Stretching zero-point energy of ClCdBr

Consider the 2 bonds of ClCdBr, leaving out all other motion: 1 is Cd–Cl (2.289 Å, a = 1.42 Å⁻¹); 2 is Cd–Br (2.417 Å, a = 1.36 Å⁻¹). With Δrᵢ a bond's extension and aᵢ its Morse parameter, let xᵢ = aᵢΔrᵢ ∈ ℝ, pᵢ = −i∂/∂xᵢ and yᵢ = 1 − exp(−xᵢ). Wilson's kinetic matrix and B3LYP/def2-TZVPP force constants, rounded and without couplings under 0.4%, give symmetric matrices g and f. In cm⁻¹, H = p·gp + y·fy, with

p·gp = 1.27p₁² + 0.669p₂² − 0.57p₁p₂,
y·fy = 26400y₁² + 25300y₂² − 250y₁y₂.

Bound its lowest eigenvalue E. All claims are about this model, not about experiment.

Bounds, including any figure marked "at least" or "at most", are rounded outwards (lower ones down, upper ones up); within lower bounds, ε and d·η/2 are rounded up, and the bonds' energies down, while the full N is shrunk slightly. The percentages below come from the printed numbers.

Uncoupled, each bond would be a Morse oscillator with energy √(gᵢᵢfᵢᵢ) − gᵢᵢ/4, in all 182.789 + 129.932 = 312.721. Since |2gᵢⱼpᵢpⱼ| ≤ ε(gᵢᵢpᵢ² + gⱼⱼpⱼ²) for ε = |gᵢⱼ|/√(gᵢᵢgⱼⱼ), and likewise for f, paying for the cross terms leaves the shares (0.69, 0.69) of the gᵢᵢ and (0.995, 0.995) of the fᵢᵢ. So E ≥ 151.49 + 107.68 = 259.17, and with one quantum in bond 2 the next level is at least 473.84.

Completing a square with any vector field F(x) gives p·gp ≥ div F − F·g⁻¹F. Take F = N(y − η) for a matrix N with diagonal d, so that div F = Σdᵢ(1 − yᵢ), and put η = f⁻¹d/2. What remains is a quadratic form, and

E ≥ tr N − d·η/2 whenever f − Nᵀg⁻¹N ⪰ 0.

For N = diag(156.2, 104.1) that matrix has the pivots 5160, 42.0, and E ≥ 260.3 − 0.34. The choice N = √(gf) makes the matrix vanish. Its trace is half the sum of the harmonic frequencies 237.3, 381.8, which before their rounding is at least 309.5702. It has d = (181.60, 127.97) and η = (0.00345, 0.00255), whose unrounded values give d·η/2 ≤ 0.4764. A rounded version that passes the test exactly is N = [181.59, −23.8; −24.57, 127.96], which gives 309.073.

From above, take the product of exp(−bᵢ(1 − mᵢ)xᵢ + bᵢyᵢ), with b = (144.2, 194.5) and means ⟨y⟩ = m = (0.00348, 0.00259). Its energy is 156.14 (kinetic) + 156.09 (variances) + 0.49 (m·fm). Ritz's method multiplies it by polynomials in y. Each distance below is to the best opposite bound, 309.09753 or 309.09777, relative to the anharmonic correction 0.4764.

method | bound | distance | time
N diagonal | ≥ 259.96 | 10300% | 20 ms
N full (4 entries) | ≥ 309.0938 | 0.83% | 3 ms
degree 0 (1 function) | ≤ 312.8 | 777% | 10 ms
degree 2 (6 functions) | ≤ 309.151 | 11% | 10 ms
degree 4 (15 functions) | ≤ 309.0988 | 0.27% | 20 ms
degree 6 (28 functions) | ≤ 309.09777 | 0.050% | 20 ms

Temple's inequality, with the variance 0.03853 at degree 6 and the next level's bound 473.84, gives E ≥ 309.09753. That beats the full N. So 309.09753 ≤ E ≤ 309.09777 for ClCdBr, and the uncoupled value is too high by at least 3.6.

Relative to the diagonal, bonds 1 and 2 are coupled by −0.309 in g and −0.005 in f, and their y's have correlation −0.154 in the Ritz state. Ignoring it costs at most 50 from below (N diagonal) and at most 3.8 from above (a product).

Gaps and ratios use the printed bounds unless stated. Intermediate decimals and uncertified values are each rounded from full precision. The final lower bound is from Temple's inequality. The rounded N that is printed proves less.